Freezing one spin at a time: a lower bound for a C₁₄H₁₄ dication with one hexagon in the Hubbard model

The neutral parent is C₁₄H₁₄, with the SMILES [CH2]C(=C)C(=C)C=Cc1cccc([CH2])c1. Its 14 carbons, numbered in that order, have one π orbital each, and the 14 bonds are 1–2–3, 4–5, 6–7–…–13, 2–4, 4–6, 8–14 and 12–14. The Hamiltonian is H = −t Σ hᵢⱼ + U Σ nᵢ↑nᵢ↓, where hᵢⱼ = Σσ (c†ᵢσ cⱼσ + h.c.) hops along a bond. Here t = 1 and U = 3, so energies are in units of t.

We bound E₀, the lowest energy of this finite lattice model with 12 π electrons, from below using only 14×14 matrices.

Bounds are rounded outwards (lower ones down, upper ones up), unless marked “about”. Gaps and percentages come from the printed numbers.

The Hückel levels are ±2.231, ±2.030, ±1.514, ±1.181, ±1, ±0.462 and 0 (twice), so 12 free electrons close a shell below a gap of 0.462. Minimizing the one-body part and the interaction separately gives about −16.84. From above, the best determinant found, which breaks spin symmetry with |n↑ − n↓| up to 0.80, gives −9.559 and a matrix-product state of bond dimension 200 gives E₀ ≤ −10.945, a correlation energy of 1.386.

Every multiplet has a state with six electrons of each spin. Write H = H↑ + H↓, where H↑ has the up spins' one-body terms and half of the interaction. The down electrons don't move in H↑ (a Falicov–Kimball model), so its minimum is found by freezing them on six atoms, raising those by 1.5, and filling the lowest six levels. H↓ has the same minimum. There are 3,003 patterns, in 2,211 symmetry classes, and all were bounded in interval arithmetic in 0.2 s. These are the lowest eight and the highest two. A bond is cut if just one of its ends holds a frozen electron.

frozen on | equivalent patterns | bonds cut | moving electrons there | energy ≥
{1, 3, 9, 11, 13, 14} | 1 | 9 | 0.97 | −6.2681
{1, 3, 7, 11, 13, 14} | 1 | 9 | 0.95 | −6.2675
{1, 3, 7, 9, 13, 14} | 1 | 9 | 0.95 | −6.2594
{1, 3, 7, 9, 11, 13} | 1 | 9 | 0.97 | −6.2395
{1, 3, 4, 11, 13, 14} | 1 | 10 | 1.00 | −6.2090
{1, 3, 4, 7, 13, 14} | 1 | 10 | 1.00 | −6.1948
{1, 3, 4, 9, 13, 14} | 1 | 10 | 1.01 | −6.1928
{1, 3, 5, 11, 13, 14} | 1 | 8 | 0.99 | −6.1888
{2, 4, 9, 10, 11, 12} | 1 | 7 | 1.04 | −4.9851
{2, 8, 9, 10, 11, 12} | 1 | 7 | 1.02 | −4.9782

With {1, 3, 9, 11, 13, 14} frozen, the filled levels are −2.015, −1.639, −1.166, −0.672, −0.564 and −0.211, and the next is 0.800. Before rounding, the filled levels add up to the table's first energy, so E₀ ≥ 2×(−6.2681) = −12.5362. That closes 73% of the distance from −16.84 to the upper bound and leaves 115% of the correlation energy.

Nothing yet makes the frozen and the moving electrons share one density, as the two spins do at Sᶻ = 0 in any multiplet. Adding Σ wᵢ(nᵢ↑ − nᵢ↓) to H↑ and subtracting it from H↓ leaves H unchanged, and keeps the halves mirror images. A moving electron now pays wᵢ and a frozen one −wᵢ. The table gives mean densities per spin and atom for the pattern above, each rounded on its own, and tuned values of w, with w₁ = 0.

equivalent atoms | frozen | moving | trial state | w
1, 3 | 1 | 0.12 | 0.33 | 0
2 | 0 | 0.69 | 0.39 | 0.21
4 | 0 | 0.48 | 0.48 | 0.19
5 | 0 | 0.66 | 0.47 | 0.05
6 | 0 | 0.60 | 0.48 | 0.12
7 | 0 | 0.46 | 0.49 | 0.11
8 | 0 | 0.67 | 0.46 | 0.19
9 | 1 | 0.21 | 0.42 | 0.11
10 | 0 | 0.75 | 0.46 | 0.18
11 | 1 | 0.21 | 0.43 | 0.13
12 | 0 | 0.71 | 0.44 | 0.21
13 | 1 | 0.11 | 0.38 | −0.02
14 | 1 | 0.19 | 0.44 | 0.11

lowest patterns now | bonds cut | filled levels' sum ≥ | Σw over the pattern | energy ≥
{2, 5, 6, 7, 11, 14} | 10 | −5.0664 | 0.73 | −5.7964
{1, 2, 4, 8, 10, 13} | 9 | −5.0449 | 0.75 | −5.7949
{2, 6, 8, 10, 11, 14} | 10 | −4.8546 | 0.94 | −5.7946
{1, 3, 4, 8, 10, 13} | 11 | −5.2545 | 0.54 | −5.7945
{1, 2, 8, 10, 12, 13} | 9 | −5.0223 | 0.77 | −5.7923
{2, 4, 5, 7, 11, 13} | 8 | −5.1218 | 0.67 | −5.7918

So E₀ ≥ 2×(−5.7964) = −11.5928, and the gap shrinks by 59%, to 47% of the correlation energy. For other U and electron numbers N the same steps give:

U | N | a lowest pattern at w = 0 | bonds cut | E₀ ≥ | with tuned w | E₀ ≤ (determinant)
−4 | 12 | {2, 5, 6, 8, 10, 12} | 14 | −33.172 | −32.677 | −30.468
0.5 | 12 | {1, 3, 9, 11, 13, 14} | 9 | −15.890 | −15.575 | −15.482
2 | 12 | {1, 3, 9, 11, 13, 14} | 9 | −13.635 | −12.811 | −11.594
4 | 12 | {1, 3, 7, 11, 13, 14} | 9 | −11.690 | −10.698 | −8.079
8 | 12 | {1, 3, 7, 11, 13, 14} | 9 | −9.673 | −8.761 | −5.500
16 | 12 | {1, 3, 4, 5, 6, 10} | 6 | −8.171 | −7.671 | −4.504
3 | 10 | {1, 3, 5, 7, 13} | 6 | −13.698 | −12.294 | −10.495
3 | 14 | {1, 3, 5, 6, 8, 10, 12} | 13 | −10.333 | −10.333 | −8.135